Weighted clusters for the spin-1 bilinear-biquadratic model on a modulated diamond lattice, J = (0.5, 0.3, 1), b = 1.5

Spins 1 sit on an infinite diamond lattice with a periodic pattern of couplings. Its 3D cell has eight sites (A1 to A4, B, C, D1, D2), and B(0,0,−1) is B shifted by (0,0,−1) cells. Each cell's 16 bonds form three symmetry classes:
class 1, J₁ = 0.5: A1–B(0,0,−1), A2–B, A3–B, A4–B (making four-arm stars)
class 2, J₂ = 0.3: A1–C(−1,0,−1), A2–C(−1,−1,0), A3–C(0,−1,0), A4–C (making four-arm stars)
class 3, J₃ = 1: A1–D1, A1–D2, A2–D1, A2–D2(−1,0,0), A3–D1(1,0,1), A3–D2(0,−1,1), A4–D1(0,1,0), A4–D2 (making sheets)
H = Σ J [Sᵢ·Sⱼ + b (Sᵢ·Sⱼ)²] counts each bond once, with b = 1.5 and ħ = 1. Bound the ground-state energy per site, e.

Bounds are rounded outwards (lower ones down, upper ones up). Unless stated otherwise, gaps and percentages come from the printed numbers.

Let c₁, c₂, c₃ be the means of ⟨S·S⟩ over each class and q₁, q₂, q₃ those of ⟨(S·S)²⟩ over each class. Then e = 0.25 c₁ + 0.15 c₂ + c₃ + 0.375 q₁ + 0.225 q₂ + 1.5 q₃. One bond has S·S = −2, −1, 1 at total spin 0, 1, 2, with levels 2, 0.25, 1.25 in class 1; 1.2, 0.15, 0.75 in class 2; 4, 0.5, 2.5 in class 3. Term by term, e ≥ (1/2) × 0.25 + (1/2) × 0.15 + 0.5 = 0.7000.

Any state bounds e from above. These repeat a unit along the given cell vectors, perhaps with commuting or disjoint gates on top, so that interval arithmetic can evaluate them on the infinite lattice.
optimized unit | repeated by | e ≤
eight unentangled spins | (1,0,0) (0,1,0) (0,0,1) | 2.1 + 10⁻⁶
two 10-site and four 1-site clusters | (1,0,1) (1,−1,0) (0,2,−1) | 1.8308
two 10-site and four 1-site clusters joined by eight 3-site gates | (1,0,1) (1,−1,0) (0,2,−1) | 1.7417

For Anderson's cluster bound, spread one cell's total couplings, 2 for c₁, 1.2 for c₂, 8 for c₃, 3 for q₁, 1.8 for q₂ and 12 for q₃, over the matching terms in a cluster, to make an operator W. Averaged over its symmetry copies, ⟨W⟩ = 8e in the ground state, so e ≥ λ/8 for its lowest eigenvalue λ. The weights can be tuned, and other terms added with weights that cancel over equivalent places, since neither changes that average. These are five of 36 clusters tried with tuned weights, each the best trade-off of bound and simplicity in its size range, except IV, picked as a weaker contrast:
I, a class-3 bond with four of its six neighbours: A1, D1, A2, B(0,0,−1), C(−1,0,−1), D2
II, a class-3 bond with five of its six neighbours: A1, D1, A2, A3(−1,0,−1), B(0,0,−1), C(−1,0,−1), D2
III, a class-3 bond with its six neighbours: A1, D1, A2, A3(−1,0,−1), A4(0,−1,0), B(0,0,−1), C(−1,0,−1), D2
IV, C with its four neighbours and three further sites: C, A1(1,0,1), A3(0,1,0), A4, A2(1,1,0), B(0,1,0), D1(0,1,0), D2(0,1,0)
V, A1 with its four neighbours and five further sites: A1, B(0,0,−1), C(−1,0,−1), A3(−1,1,−1), D1, D2, A2(0,0,−1), A4(0,0,−1), A2, A4

The table has certified lower bounds on e, with the number of free weights in brackets. The gap is from a row's best bound to the best trial state's energy, relative to 1.0583, that state's depth below the infinite-temperature energy 2.8.
cluster | sites | bonds by class | equal weights | tuned weights | added pair terms | added four-site terms | gap | seconds
I | 6 | 1+1+3 | 1.2540 | 1.3260 (4) | 1.3279 (8) | 1.3281 (14) | 39% | 0.2
II | 7 | 1+1+4 | 1.2075 | 1.3707 (6) | 1.4092 (12) | 1.4104 (18) | 31% | 1
III | 8 | 1+1+5 | 1.3522 | 1.4468 (8) | 1.4789 (20) | 1.4800 (36) | 25% | 3
IV | 8 | 1+4+2 | 0.8054 | 0.8065 (4) | 0.8071 (8) | 0.8089 (13) | 88% | 1
V | 10 | 3+2+4 | 1.1131 | 1.3509 (6) | 1.3513 (10) | not run | 37% | 25
On III, tuned weights close 24% of the gap from 1.3522, added pair terms 8.2% and added four-site terms 0.28%. The 7 sites of II beat the 8 of IV by 0.6015.

Number the sites of III from 1 to 8. Each row's terms share its weight evenly.
for | terms | equal weight | mean in a ground state of that W | tuned weight
c₁ | 1–6 | 2 | −0.933 | 2
c₂ | 1–7 | 1.2 | −0.272 | 1.2
c₃ | 1–2 | 1.6 | −0.140 | 3.47
c₃ | 1–8 | 1.6 | −0.785 | 1.47
c₃ | 2–3 | 1.6 | −0.663 | 1.02
c₃ | 2–4 | 1.6 | −0.663 | 1.02
c₃ | 2–5 | 1.6 | −0.663 | 1.02
q₁ | 1–6 | 3 | 1.004 | 3
q₂ | 1–7 | 1.8 | 1.103 | 1.8
q₃ | 1–2 | 2.4 | 1.156 | 4.99
q₃ | 1–8 | 2.4 | 1.018 | 2.27
q₃ | 2–3 | 2.4 | 1.036 | 1.58
q₃ | 2–4 | 2.4 | 1.036 | 1.58
q₃ | 2–5 | 2.4 | 1.036 | 1.58
Equal weights let c₃ be −0.785 on 1–8 but −0.140 on the equivalent 1–2. Tuning gives these two terms the weights 1.5 and 3.5, and both means become −0.508 in a mixture of the tuned W's lowest states. For total Sᶻ = 0, 1, 2, 3, 4, W's lowest levels are 11.5708, 11.5708, 11.6173, 11.7733, 12.1619, and no other sector goes below the least of them. With these rounded weights, interval Cholesky factorization proves W ≥ 11.5707, so e ≥ 1.4463. The table's 1.4468 comes from a separate certificate, with the weights tuned to seven decimals.

That optimum still tells apart operators that the lattice makes equivalent. Added terms equalize the sets (a), (b) and (c) in turn, each the best of up to four tried, using five of the twelve further free weights.
set | added terms | mean just before its turn | weight
(a) | S·S on 2–6 | −0.088 | 0.2
(a) | S·S on 6–8 | −0.750 | −0.2
(b) | (S·S)² on 2–7 | 1.483 | −0.13
(b) | (S·S)² on 7–8 | 2.234 | 0.13
(c) | S·S on 1–3 | 0.020 | 0.14
(c) | S·S on 1–5 | 0.019 | 0.14
(c) | S·S on 3–4 | −0.336 | −0.14
(c) | S·S on 4–5 | −0.335 | −0.14
The 14 earlier weights are now 2, 1.2, 3.35, 1.61, 0.93, 1.18, 0.93, 3, 1.8, 3.82, 2.93, 1.54, 2.17, 1.54. With this rounding, W ≥ 11.7563, so e ≥ 1.4695, a gain of 0.0232. With unrounded weights, the three steps bring 51%, 27% and 22% of the gain. The table's 1.4789 comes from a separate certificate, with all 20 free weights tuned to seven decimals.

The best lower bound is the table's entry for III with added four-site terms, whose certificate isn't printed. So 1.4800 ≤ e ≤ 1.7417, which is 0.3583 to 0.6200 below the unentangled state's 2.1. Diagonalizing 8 sites with periods (1,0,0) (0,1,0) (0,0,1) gives an uncertified 1.7296.
uncertified mean | optimum of cluster III | best trial state | difference × coefficient in e
c₁ | −0.7149 | −0.1693 | 0.1364
c₂ | −0.3499 | −0.0472 | 0.0454
c₃ | −0.4926 | −0.4273 | 0.0653
q₁ | 1.0218 | 1.0480 | 0.0098
q₂ | 1.0739 | 1.0418 | −0.0072
q₃ | 1.0527 | 1.0607 | 0.0120
The last column adds up to 0.2617, which is cluster III's gap.

Retuning cluster III, without added terms, at other values of b gives these bounds, beside some of its uncertified means:
b | e ≥ | q₁ | q₂ | q₃
0 | −1.7551 | 2.42 | 2.15 | 2.28
0.5 | −0.2169 | 2.09 | 2.02 | 2.07
1 | 0.6927 | 1.04 | 1.21 | 1.13
2 | 2.1697 | 1.01 | 1.05 | 1.02
2.5 | 2.8826 | 1.00 | 1.03 | 1.01
3.5 | 4.2968 | 1.00 | 1.02 | 1.01
Used as a trial state at another b, the original ground state has energy e + (0.25 q₁ + 0.15 q₂ + q₃)(b − 1.5), which can't be below that row's bound. Since e ≤ 1.7417, b = 0.5 gives 0.25 q₁ + 0.15 q₂ + q₃ ≤ (−0.2169 − 1.7417)/(−1) ≤ 1.959.